A ground-state bootstrap for a spin-½ chain with XZX, XX and X terms

Each site n ∈ ℤ has a spin ½, with Pauli matrices Xₙ, Yₙ, Zₙ, and

H = Σₙ [XₙZₙ₊₁Xₙ₊₂ + 0.75 XₙXₙ₊₁ + 0.25 Xₙ].

Without a trial state, bound ⟨XₙZₙ₊₁Xₙ₊₂⟩ and the energy per site, e, in every translation-invariant ground state.

Bounds are rounded outwards (lower ones down, upper ones up). Widths and percentages come from the printed bounds.

A ground state is stationary and no local operator A can lower its energy, so ⟨[H, A]⟩ = 0 and ⟨A†[H, A]⟩ ≥ 0. Here

[H, Xₙ] = 2i(Xₙ₋₁YₙXₙ₊₁),
[H, Yₙ] = 2i(0.25Zₙ + 0.75Xₙ₋₁Zₙ + 0.75ZₙXₙ₊₁ + Xₙ₋₂Zₙ₋₁Zₙ − Xₙ₋₁XₙXₙ₊₁ + ZₙZₙ₊₁Xₙ₊₂),
[H, Zₙ] = 2i(−0.25Yₙ − 0.75Xₙ₋₁Yₙ − 0.75YₙXₙ₊₁ − Xₙ₋₂Zₙ₋₁Yₙ − YₙZₙ₊₁Xₙ₊₂).

A semidefinite program over locally translation-invariant density matrices on four spins gives only ⟨XₙZₙ₊₁Xₙ₊₂⟩ ≥ −1. Each line adds one equation, or the real part of one inequality, rescaled and with its strings translated to the origin. It was picked for its gain and brevity, from up to 12 violated ones tried at that step. Its value at the previous optimum and the program's new bound follow. Any last steps that gained almost nothing are left out.
- A = X₁Y₂: ⟨3Z₁ − 4X₁X₂ + X₁Z₂ + 3X₁Z₂X₃ + 4X₁Z₂Z₃X₄⟩ = 0 (was −3.00), and now ⟨XₙZₙ₊₁Xₙ₊₂⟩ ≥ −0.906.
- A = X₁Y₂X₃: ⟨4X₁ − 3X₁Z₂ − 3Z₁X₂ − X₁Z₂X₃⟩ = 0 (was 0.54), and now ⟨XₙZₙ₊₁Xₙ₊₂⟩ ≥ −0.904.

Starting afresh from ⟨XₙZₙ₊₁Xₙ₊₂⟩ ≤ 1:
- A = 2Y₁ − iZ₁X₂: ⟨9X₁ + 30X₁X₂ + 12X₁X₃ + 52X₁Z₂X₃ + 16X₁Z₂X₄⟩ ≤ −12 (was 52.00), and now ⟨XₙZₙ₊₁Xₙ₊₂⟩ ≤ 0.222.
- A = X₁Y₂: ⟨3Z₁ − 4X₁X₂ + X₁Z₂ + 3X₁Z₂X₃ + 4X₁Z₂Z₃X₄⟩ = 0 (was 1.55), and now ⟨XₙZₙ₊₁Xₙ₊₂⟩ ≤ 0.186.
- A = 2X₁X₂ − Y₁Y₂ − Z₁Z₂: ⟨3X₁X₂ − 3X₁X₃ + 4X₁X₂Z₃ + 14X₁Z₂X₃ + 4Z₁X₂X₃ − 2X₁Z₂X₄ − 2X₁Z₃X₄⟩ ≤ 0 (was 6.42), and now ⟨XₙZₙ₊₁Xₙ₊₂⟩ ≤ 0.123.
- A = 3X₂ + X₁Z₂: ⟨X₁ − 9Z₁ − 6X₁X₂ − 3X₁Z₂ + 31X₁Z₂X₃ − 12X₁Z₂Z₃X₄⟩ ≤ 0 (was 13.54), and now ⟨XₙZₙ₊₁Xₙ₊₂⟩ ≤ 0.034.

Starting afresh from e ≤ 1.297:
- A = Y₁ − iZ₁ + Y₁X₂: ⟨23X₁ + 20X₁X₂ + 16X₁Z₂ + 8Z₁X₂ + 6X₁X₃ + 6X₁X₂X₃ + 28X₁Z₂X₃ + 8X₁Z₂X₄ + 8X₁Z₂X₃X₄⟩ ≤ −8 (was 71.15), and now e ≤ 0.529.
- A = Y₁ + iZ₁ − Y₁X₂: ⟨13X₁ − 16X₁X₂ + 16X₁Z₂ + 8Z₁X₂ − 6X₁X₃ + 6X₁X₂X₃ − 28X₁Z₂X₃ − 8X₁Z₂X₄ + 8X₁Z₂X₃X₄⟩ ≥ 4 (was −45.40), and now e ≤ 0.120.
- A = Y₁Z₂ − Z₁Y₂: ⟨3X₁X₂ − 3X₁X₃ + 6X₁Z₂X₃ − 2X₁Z₂X₄ − 2X₁Z₃X₄⟩ ≤ 0 (was 4.11), and now e ≤ 0.024.

The state may be averaged over complex conjugation and over the Pauli strings that commute with H, which settles many equations. With the remaining ones that fit the window (for single strings A within it), and the inequalities of all A on k adjacent spins, the bounds are as follows. Widths are those of e, relative to the estimate |e| ≈ 1.15493 from the trial state below.

spins | k | equations | ⟨XₙZₙ₊₁Xₙ₊₂⟩ | e | width / |e| | time
3 | 1 | 2 | −0.994 to 0.001 | −1.188 to −0.011 | 102% | 0.06 s
4 | 2 | 8 | −0.901 to −0.131 | −1.172 to −0.244 | 80% | 0.1 s
5 | 3 | 36 | −0.879 to −0.807 | −1.16266 to −1.145 | 1.5% | 2 s
6 | 3 | 152 | −0.865 to −0.815 | −1.1597 to −1.1501 | 0.83% | 33 s

A matrix-product state of bond dimension 16 has ⟨XₙZₙ₊₁Xₙ₊₂⟩ = −0.8425 and proves e ≤ −1.15493. On five spins:

conditions | ⟨XₙZₙ₊₁Xₙ₊₂⟩
equations only | −0.879 to 0.738
equations, k = 1 | −0.879 to 0.001
equations, k = 2 | −0.879 to −0.152
equations, k = 3 | −0.879 to −0.807
e ≤ −1.15493 only | −0.892 to −0.729
equations, k = 3, e ≤ −1.15493 | −0.850 to −0.807

The interval from commutators, of width 0.072, is 2.3 times narrower than the one from the trial energy, of width 0.163. On five spins positivity alone gives e ≥ −1.16272, and commutators raise that to −1.16266, closing about 0.8% of its gap to −1.15493. Without a trial state, the best bounds are −0.865 ≤ ⟨XₙZₙ₊₁Xₙ₊₂⟩ ≤ −0.815 and −1.1597 ≤ e ≤ −1.1501. They come from the first table's row for six spins. The programs' certificates are not printed.